Three strictly correlated electrons in a Gaussian dot with a Gaussian core

In the continuous plane, three electrons have a density ρ that is the sum of a part ∝ exp(−r²), holding 2, and a part ∝ exp(−r²/4), holding 1. Pairs at distance d repel with w = 1/d − 1/√(d² + 4). V is the least mean repulsion of any plan, a joint distribution of the 3 positions with density ρ.

Bounds on V are rounded outwards (lower ones down, upper ones up), and percentages come from the printed numbers unless stated otherwise.

A first bound uses only ∫r²ρ = 2·1 + 1·4 = 6. As Σ_{i<j} d² = 3Σ|r_i|² − |Σr_i|², the mean d² of the 3 pairs is at most 1·6 = 6, and since w is falling and convex in d², V is at least 3 times w at that d²: V ≥ 0.276.

Upper bounds. The mean number N(r) within r is 1, 2 at r = 0.754, 1.32. Cut ρ into 1200 thin annuli of equal weight, deal them into 400 equally likely configurations, optimize each one's angles and rotate it at random. Placing electrons at N(r) = t, 1 + t, 2 + t for 0 < t < 1 gives V ≤ 0.58198, the zigzag t, 2 − t, 2 + t gives 0.52617, and annealing the deal gives 0.51834 (2 s).

Lower bounds. Suppose w ≥ g = u(r) + u(r′) + Σ_{l≤L} K_l(r, r′) cos lθ at all radii and mutual angles θ, where each kernel K_l is positive semidefinite. Summed over all pairs and self-pairs, its term is a sum of squared multipole moments, which average at least those of ρ (zero for l > 0). So V ≥ 2∫ρu + ½∬ρρK₀ − ½Σ∫ρK_l(r, r). A semidefinite program finds g in 18 radial splines, and interval arithmetic checks it everywhere, lowering it slightly where needed. Gaps to the best plan are relative to its repulsion:
L | unknowns | V ≥ | gap | time | g at r = r′ = 1
0 | 171 | 0.42610 | 18% | 4 s | 0.146
1 | 342 | 0.51738 | 0.19% | 5 s | 0.269 + 0.140 cos θ
2 | 513 | no gain | 0.19% | 7 s | 0.270 + 0.140 cos θ
3 | 684 | no gain | 0.19% | 7 s | 0.270 + 0.140 cos θ
Terms of g under 0.0005 in size are left out.

So 0.51738 ≤ V ≤ 0.51834. What follows is uncertified. In the best plan, multipole fluctuations account for 23% of the unrounded gap (l = 0) and 28% (l = 1). The rest is any other l, w − g on the plan's pairs, and discretization.

The bound's derivative approximates the Kantorovich potential v = δV/δρ; a trap −v would balance the repulsion. The last three columns are averages over the best plan, for an electron at r and for the count within r:
r | N(r) | ρ | v − v(2.5) | outward force | distance to nearest neighbour | count's variance
0.3 | 0.19 | 0.66 | 0.734 | 0.37 | 1.5 | 0.16
0.55 | 0.59 | 0.54 | 0.630 | 0.46 | 1.4 | 0.24
0.7 | 0.89 | 0.46 | 0.560 | 0.47 | 1.3 | 0.21
0.85 | 1.19 | 0.38 | 0.489 | 0.47 | 1.5 | 0.29
1 | 1.49 | 0.30 | 0.419 | 0.45 | 1.5 | 0.26
1.2 | 1.83 | 0.21 | 0.332 | 0.42 | 1.5 | 0.48
1.4 | 2.11 | 0.14 | 0.254 | 0.37 | 1.6 | 0.42
1.7 | 2.40 | 0.074 | 0.157 | 0.28 | 1.7 | 0.25
2.5 | 2.79 | 0.018 | 0 | 0.13 | 2.6 | 0.17

How closely the rounded series for g follow w at r = r′ = 1:
θ | w | L = 1
15° | 3.335 | 0.404
30° | 1.448 | 0.390
45° | 0.840 | 0.368
60° | 0.553 | 0.339
75° | 0.394 | 0.305
90° | 0.299 | 0.269
105° | 0.239 | 0.233
120° | 0.199 | 0.199
150° | 0.158 | 0.148
180° | 0.146 | 0.129

Each program's dual is a relaxed pair distribution. In any plan 3 + 2⟨Σ_{i<j} cos lθ⟩ is a mean square, but these distributions need to keep it nonnegative only for l ≤ L:
l | L = 1 | plan
1 | 0.3 | 0.3
2 | 0.5 | 0.5
3 | 7 | 6
4 | 1.7 | 3
5 | 2.5 | 0.8
6 | 3 | 4

Some of the plan's configurations, as radii and angles from the outermost, with their repulsion before rounding:
1.7 at 0°, 1.4 at 124°, 0.21 at 257°: repulsion 0.498
2.0 at 0°, 1.1 at 114°, 0.38 at 265°: repulsion 0.506
2.2 at 0°, 0.91 at 108°, 0.50 at 266°: repulsion 0.497
2.8 at 0°, 0.74 at 100°, 0.61 at 268°: repulsion 0.443
3.1 at 0°, 0.71 at 97°, 0.64 at 268°: repulsion 0.425